Two bosons and an impurity in a one-dimensional trap

Two identical bosons A of mass 1 and an atom B of mass 2 move on a continuous line, each in a harmonic trap with ħ = ω = 1. Pairs repel by gδ(x − x′), with g(AA) = 5 and g(AB) = 1. E is the second level of odd parity of the internal motion, without the centre of mass's ½.

Bounds are rounded outwards (lower ones down, upper ones up). Gaps come from the printed numbers.

In mass-scaled coordinates this is a plane oscillator, where a pair of reduced mass μ makes a δ line of strength γ = g√μ: 5√(1/2) = 3.5355 for AA and 1√(2/3) = 0.81650 for AB. Each ordering fills a wedge of angle φ, with cos²φ = (1/2) × (2/3)/1² = 1/3 (54.736°) for AAB and cos²φ = (2/3) × (2/3)/2² = 1/9 (70.529°) for ABA. Free levels are 2, 4, 4, 6, 6, 6, 8, 8, …, and hard cores on all three pairs give 1 + 360°/70.529° in ABA, so 4 ≤ E ≤ 6.105.

In the free states with (3, 0) and (1, 2) quanta along and across AA, √π V = 3.5355 × [[1, 0], [0, 1/2]] + 2 × 0.81650 × [[7/27, −0.0642], [−0.0642, 11/18]] ≈ [[3.959, −0.105], [−0.105, 2.766]], with eigenvalues 2.757 and 3.968, so first order estimates 4 + 2.757/√π = 5.555.

Weinstein weakens each line by letting it act on only n Hermite modes. With G their free resolvent, each negative eigenvalue of 1/γ + G(ε) is a level lifted above ε. Take ε = 4.21 and the mode x exp(−x²/2), which leaves 2.71 for the motion across. On one line G = Γ(−1.105)/2Γ(−0.605) = −1.24467. Between lines whose directions differ by θ, √π G = Σⱼ C(2j, j) 4⁻ʲ cos²ʲ⁻¹θ (cos²θ − 2j sin²θ)/(2j + 2 − ε):
AA and AB, θ = 54.736°: √(1/3) × [−1/2.21 + (1/2)/0.21 − (7/24)/1.79 − (55/432)/3.79 − (175/3456)/5.79 + …], so the whole series gives G = 0.56016
AB and the other AB, θ = 180° − 70.529°: −√(1/9) × [−1/2.21 + (5/6)/0.21 − (31/216)/1.79 − (235/11664)/3.79 − 0.00263/5.79 + …], so G = −0.64501.
On AA and the normalized sum of the AB modes (whose coupling to AA gains √2), 1/γ + G = [[0.28284 − 1.24467, 0.79219], [0.79219, 1.22474 − 1.24467 − 0.64501]], with eigenvalues −1.62 and −0.0074. Of three free levels under 4.21, one can stay, so E ≥ 4.21. At 4.26, [[−0.693, 0.583], [0.583, −0.254]] lifts one of three, too few.

Rayleigh–Ritz with polynomials in each wedge's polar coordinates gives upper bounds. Gaps are relative to the shift from 4, about 0.954.
n | trial functions | lower | upper | gap | time
1 | hard cores | 4.21 | 6.11 | 199% | 70 ms
2 | 12 | 4.95 | 5.32 | 39% | 80 ms
4 | 40 | 4.954169 | 4.954234 | 0.0068% | 90 ms
8 | 84 | 4.9541922 | 4.9541951 | 0.00030% | 0.12 s
16 | 180 | 4.95419462 | 4.95419508 | 4.8×10⁻⁵% | 0.23 s
So 4.95419462 ≤ E ≤ 4.95419508. Eight modes give 4.177 without AA (whose trial ⟨V⟩ is 0.184) and 4.607 without AB (whose trial ⟨V⟩ is 0.265).

The same methods enclose the other low levels of this symmetry.
level | free | bounds (lower at n = 8) | all cores hard
lowest | 2 | [3.109887, 3.109936] | 1 + 180°/54.736° ≈ 4.289 in AAB
third | 4 | [5.02186, 5.02205] | 3 + 180°/54.736° ≈ 6.289 in AAB
fourth | 6 | [6.625036, 6.625037] | 1 + 360°/54.736° ≈ 7.577 in AAB
fifth | 6 | [6.927598, 6.927614] | 3 + 360°/70.529° ≈ 8.104 in ABA
sixth | 6 | [6.95454, 6.95497] | 5 + 180°/54.736° ≈ 8.289 in AAB

Scaling all couplings:
g(AA), g(AB) | lower at n = 16 | upper
0.5, 0.1 | 4.1499773 | 4.1499775
2.5, 0.5 | 4.6236421 | 4.6236447
10, 2 | 5.2613653 | 5.2613699
50, 10 | 5.8618258 | 5.8618272